Delsarte–Yudin bounds for 60 particles on the sphere S² with the double-Gaussian potential exp(−r²) − 0.5 exp(−3r²)

N = 60 classical particles lie on the unit sphere in ℝ³, and r is the chord between two. The energy E sums exp(−r²) − 0.5 exp(−3r²) over all 1770 pairs, and E₀ is its minimum. Particles may coincide.

Bounds are rounded outwards (lower ones down, upper ones up). Gaps and the slack on the trial come from the printed bounds.

Write exp(−r²) − 0.5 exp(−3r²) as f(t), with t = x·y = 1 − r²/2. The zonal polynomials of S² are P₁ = t, P₂ = (3t² − 1)/2, P₃ = (5t³ − 3t)/2, P₄ = (35t⁴ − 30t² + 3)/8, P₅ = (63t⁵ − 70t³ + 15t)/8, … By the addition theorem, each structure factor S_k = 1 + (1/30) Σ_pairs P_k(t) is a sum of squares. For h = Σ c_k P_k,
E = 1800 c₀ − 30 h(1) + Σ_pairs (f − h) + 30 Σ_(k≥1) c_k S_k,
so E₀ ≥ 1800 c₀ − 30 h(1) if h ≤ f and c₁, c₂, … ≥ 0. Numerically f = 0.204 + 0.291 P₁ + 0.117 P₂ − 0.0115 P₃ − 0.0422 P₄ − 0.0313 P₅ − 0.0162 P₆ + … The negative P₃ term rules out h = f.

Linear programs find h, and interval arithmetic proves h ≤ f. The dual optimum (uncertified) gives a particle w partners at each contact point t, and its first negative S_k shows the least degree worth trying next.
degree | t (w) with w ≥ 0.01 | f(t) | lower bound | next S_k ≤ −0.002 (k ≤ 30) | seconds
1 | −0.017 (59) | 0.13 | 229.5 | S₂ = −28 | 0.05
2 | −1 (7.5), −0.112 (40.5), 1 (11) | 0.018, 0.108, 0.5 | 300.01 | S₅ = −3.5 | 0.04
5 | −0.97 (8.3), −0.096 (39.9), 1 (10.9) | 0.019, 0.111, 0.5 | 300.37 | – | 0.05

The best of 300 descents puts the particles on 6 sites, to within r = 0.02: 6 sites holding 10. Pairs of sites lie at t = −1 (×3), 0 (×12). Its S_k start 0, 0, 0, 35, 0, 7.5. Its verified energy gives 300.37 ≤ E₀ ≤ 301.41. Random positions average 360.65, so the correlation energy (the amount that the upper bound saves) is 59.24. Relative to the correlation energy, the gap is 121% at degree 1, 2.4% at 2 and 1.8% at 5.

A short certificate is exactly
h = 0.17519 + 0.2371 P₁ + 0.0839 P₂ + 0.0038 P₅,
with h ≤ f proved on 10 subintervals. It has h(1) = 0.49999 against f(1) = 0.5, so E₀ ≥ 300.34. Its slack on the trial is 1.07. From unrounded values, the S_k supply under 0.1% of that. The table shares out the rest, assigning the trial's pairs to the nearest local minimum of f − h.
t | P₁, P₂, P₅ | f | h | pairs | share of slack
−0.971 | −0.971, 0.914, −0.607 | 0.01941 | 0.01936 | 300 | 3.4%
−0.096 | −0.096, −0.486, −0.172 | 0.11100 | 0.11098 | 1200 | 96.3%
1 | 1, 1, 1 | 0.50000 | 0.49999 | 270 | 0.3%

The same h gives E₀ ≥ 0.087595N² − 0.249995N for every N.
N | lower | trial's sites × occupancy | upper
58 | 280.16 | 1×11 + 2×10 + 3×9 | 281.42
59 | 290.16 | 5×10 + 1×9 | 291.28
60 | 300.34 | 6×10 | 301.41
61 | 310.69 | 1×11 + 5×10 | 311.88
62 | 321.21 | 2×11 + 4×10 | 322.47

Must particles come close? If all pairs have r ≥ r₀, h ≤ f is only needed there, and degree 30 gives E ≥ 300.47 for r₀ = 0.02, E ≥ 300.99 for r₀ = 0.05 and E ≥ 304.91 for r₀ = 0.1. The last exceeds the upper bound, so every ground state has a pair with r < 0.1.